Casimir bounds for Ni₈ as an 8-site fragment of the square lattice

All 8 sites are Ni²⁺ (s = 1). H = Σ J Sᵢ·Sⱼ over 9 bonds (model values, cm⁻¹):
J = 12 on 5–7
J = 4 on 1–2, 1–4, 2–3, 2–5, 3–6, 4–5, 5–6, 7–8
Bound E₀, the lowest of its 6561 energies, by splitting H into solvable pieces.

Bounds are rounded outwards (lower ones down, upper ones up). Gaps, the slack and its shares come from the printed numbers.

If H is a sum of pieces, E₀ is at least the sum of their lowest eigenvalues. S(A) sums the spins on the sites A, so S(A)² = Σ s(s+1) + 2Σ Sᵢ·Sⱼ. Two such spins of sizes a and b, coupled to c (written a ⊗ b → c), have S(A)·S(B) = [c(c+1) − a(a+1) − b(b+1)]/2. Images are under (1 3)(4 6).

Minimizing each bond, E₀ ≥ −8×4×1×(1 + 1) − 12×1×(1 + 1) = −88. That would need S₅·S(2,4,6,7) = −4×2 = −8, below its minimum −5.

A star is a site with some of its neighbours. A linear program shares the couplings among stars:
  4 S₅·S(2,4,6,7) ≥ −4×1×(4 + 1) = −20
  4 S₁·S(2,4) ≥ −4×1×(2 + 1) = −12; likewise S₃·S(2,6)
  4 S₇·S(5,8) ≥ −4×1×(2 + 1) = −12
  4 S₅·S₇ ≥ −4×1×(1 + 1) = −8
Pairs in several pieces get their full J: 3×4 = 12 on 5–7 (and pairs equivalent by symmetry). So E₀ ≥ −20 − 2×12 − 12 − 8 = −64. Bicliques such as S(1,5)·S(2,4) gain nothing.

Any state's mean energy bounds E₀ from above. A collinear state with 2, 4, 6, 7 down satisfies every bond and gives −12 − 8×4 = −44. In a coupled state Sᵢ acts as gᵢS(A) (projection theorem), with g = 1 at first. Joining A to B adds the energy K times the product S(A)·S(B), where K = Σ J gᵢgⱼ over the bonds between them:
  Align S(2,4) to 2: g = 1/2.
  Align S(5,8) to 2: g = 1/2.
  S₁ with S(2,4), 1 ⊗ 2 → 1: product (2 − 2 − 6)/2 = −3, K = 2×4×(1/2) = 4, energy −12; g scales by (2 − 3)/2 = −1/2 and 3/2.
  S(1,2,4) with S₆, 1 ⊗ 1 → 2: product (6 − 2 − 2)/2 = 1, K = 0, energy 0; g scales by 1/2 and 1/2.
  S(1,2,4,6) with S₃, 2 ⊗ 1 → 1: product (2 − 6 − 2)/2 = −3, K = 4×(3/8) + 4×(1/2) = 3.5, energy −10.5; g scales by (6 − 3)/2 = 3/2 and −1/2.
  S(1,2,3,4,6) with S₇, 1 ⊗ 1 → 2: product (6 − 2 − 2)/2 = 1, K = 0, energy 0; g scales by 1/2 and 1/2.
  S(1,2,3,4,6,7) with S(5,8), 2 ⊗ 2 → 0: product (0 − 6 − 6)/2 = −6, K = 2×4×(9/32)×(1/2) + 4×(3/8)×(1/2) + 12×(1/2)×(1/2) + 4×(1/2)×(1/2) = 5.875, energy −35.25.
So E₀ ≤ −12 − 10.5 − 35.25 = −57.75, with S = 0.

method | certified E₀ | relative gap to −59.497
9 bonds | ≥ −88.000 | 48%
+ 20 stars | ≥ −64.000 | 7.6%
+ 2 bicliques | ≥ −64.000 | 7.6%
+ mixtures of S(A)², S(B)², S(A)·S(B) (<0.1 s) | ≥ −64.000 | 7.6%
SDP, ⟨O†O⟩ ≥ 0 for O linear in the spins (18 moments, <0.1 s) | ≥ −88.001 | 48%
SDP, O quadratic (244 moments, 0.1 s) | ≥ −59.670 | 0.29%
collinear | ≤ −44.000 | 26%
coupled | ≤ −57.750 | 2.9%
diagonalization (blocks ≤ 280, <0.1 s) | −59.498 to −59.497 | 0

Uncertified ⟨Sᵢ·Sⱼ⟩, averaged over images, in the ground state (coupled state in brackets): −1.324 (−1.313) on 1–2, −1.559 (−1.500) on 1–4, −1.018 (−0.844) on 2–5, −1.051 (−0.984) on 4–5, −1.520 (−1.500) on 5–7, −1.426 (−1.500) on 7–8. The last split's slack, −59.497 + 64 = 4.503, divides among its pieces by how far their means in that state (from unrounded correlations) exceed their minima:
piece | mean | minimum | share with images
4 S₅·S₇ | −6.08 | −8 | 43%
4 S₅·S(2,4,6,7) | −18.56 | −20 | 32%
4 S₁·S(2,4) | −11.53 | −12 | 21%
4 S₇·S(5,8) | −11.79 | −12 | 5%
Rounding makes the shares total 101%.

Diagonalization finds S = 0 for the ground state. It puts other total spins, led by 1, above −57.969, so at least 1.528 cm⁻¹ higher.